The order of the levels of the soft-core Coulomb potential

In the continuum in three dimensions, H = −½∇² + V(r) in atomic units, with V(r) = −1/√(r² + 4). A level's label starts with its number of radial nodes plus ℓ + 1. In what order do the lowest levels come, and how short a proof does each step have?

Bounds are rounded outwards (lower ones down, upper ones up), and each staircase's heights away from the curve that it bounds, sometimes with an extra margin. Gaps between levels come from the printed numbers.

At a fixed energy ε, w = √r times the radial function obeys w″ = Qw in the variable ln r, with Q = (ℓ + ½)² + 2r²(V − ε). By Sturm's theorem its zeros count the sector's levels below ε, and raising Q can only remove zeros. So a staircase above Q can prove that one level is below ε, and a staircase below Q that the next is above. The table lists consecutive levels from a validated integration, with the running number of states, not counting spin. It then gives the gap to the next level, between the middles of their intervals and relative to the lower one's binding energy, a separating ε, and the fewest steps found for the two staircases, with at most 60 each and round radii.

level | E between | states | gap | ε | steps
1s | −0.1931 and −0.1930 | 1 | 49% | −0.13 | 5 + 3
2p | −0.09751 and −0.09750 | 4 | 22% | −0.087 | 11 + 15
2s | −0.07633 and −0.07632 | 5 | 32% | −0.059 | 9 + 4
3d | −0.05189 and −0.05188 | 10 | 8.7% | −0.05 | 24 + 28
3p | −0.04737 and −0.04736 | 13 | 16% | −0.044 | 24 + 26
3s | −0.03985 and −0.03984 | 14 | 23% | −0.033 | 14 + 6
4f | −0.030570 and −0.030569 | 21 | 2.8% | – | none found
4d | −0.029723 and −0.029722 | 26 | 6.6% | – | none found
4p | −0.02778 and −0.02777 | 29 | – | – | –

Two of these pairs of staircases are written out below. On a step of height ±k², let a be k times its length in ln r. Then y = w′/w becomes k(y + k tanh a)/(k + y tanh a) for +k², and k(y − k tan a)/(k + y tan a) for −k². A finite first step starts w at y = k, and the last step adds a zero if it's entered with y < −k. A wall is an infinitely high step, which starts w at zero or ends the count. Each row gives the radius where a step ends, its height (proved in interval arithmetic), a, the new y and the zeros so far. The proof itself uses unrounded a and y.

For 2p < −0.087, Q = 2.25 + 0.174r² − 2r²/√(4 + r²), and a staircase above Q must give at least one zero:
r | height | a | y | zeros
1.55 | 2.26 | – | 1.503 | 0
2.3 | 0.77 | 0.3463 | 1.143 | 0
3 | −0.3 | 0.1455 | 0.8139 | 0
3.7 | −1.17 | 0.2268 | 0.4808 | 0
4.6 | −1.87 | 0.2977 | 0.05520 | 0
7.4 | −2.5 | 0.7517 | −1.378 | 0
8.9 | −1.33 | 0.2129 | −2.194 | 0
10.5 | 0.81 | 0.1488 | −3.220 | 0
13 | 5.96 | 0.5214 | −5.565 | 0
18.5 | 25.02 | 1.765 | 17.25 | 1
∞ | wall | – | – | 1

For 2s > −0.087, Q = 0.25 + 0.174r² − 2r²/√(4 + r²), and a staircase below Q must give at most one zero:
r | height | a | y | zeros
0.33 | 0.16 | – | 0.4000 | 0
0.63 | −0.06 | 0.1584 | 0.2862 | 0
0.91 | −0.36 | 0.2206 | 0.1370 | 0
1.2 | −0.74 | 0.2380 | −0.06901 | 0
1.5 | −1.16 | 0.2403 | −0.3383 | 0
1.85 | −1.67 | 0.2710 | −0.7520 | 0
2.25 | −2.24 | 0.2930 | −1.418 | 0
2.95 | −3.12 | 0.4785 | −4.001 | 0
8.2 | −4.88 | 2.258 | −0.4091 | 1
9.5 | −3.99 | 0.2939 | −1.081 | 1
11 | −2.64 | 0.2382 | −1.760 | 1
12.5 | −0.35 | 0.07563 | −2.329 | 1
15 | 2.75 | 0.3023 | −3.135 | 1
23.5 | 9.66 | 1.395 | −3.577 | 1
∞ | 49.51 | – | k ≈ 7.036 | 1

For 3s < −0.033, Q = 0.25 + 0.066r² − 2r²/√(4 + r²), and a staircase above Q must give at least three zeros:
r | height | a | y | zeros
0.72 | 0.3 | – | 0.5477 | 0
1.15 | −0.2 | 0.2094 | 0.3592 | 0
1.45 | −0.8 | 0.2073 | 0.1577 | 0
2 | −1.3 | 0.3667 | −0.2660 | 0
2.65 | −2.3 | 0.4268 | −1.038 | 0
5.7 | −3.5 | 1.433 | 4.840 | 1
7.3 | −8.3 | 0.7128 | 0.9583 | 1
9.1 | −10.3 | 0.7073 | −1.422 | 1
21.5 | −12 | 2.978 | −0.7978 | 2
25 | −8.3 | 0.4345 | −2.450 | 2
28.5 | −2.9 | 0.2231 | −4.211 | 2
33 | 6.3 | 0.3680 | −8.130 | 2
47 | 52.2 | 2.555 | 8.873 | 3
∞ | wall | – | – | 3

For 4f > −0.033, Q = 12.25 + 0.066r² − 2r²/√(4 + r²), and a staircase below Q must give no zeros:
r | height | a | y | zeros
6.5 | 2.61 | – | 1.616 | 0
8.9 | 0.11 | 0.1042 | 1.096 | 0
11 | −1.41 | 0.2516 | 0.6390 | 0
23 | −2.65 | 1.201 | −1.768 | 0
29.5 | 1.33 | 0.2870 | −2.529 | 0
∞ | 10.82 | – | k ≈ 3.289 | 0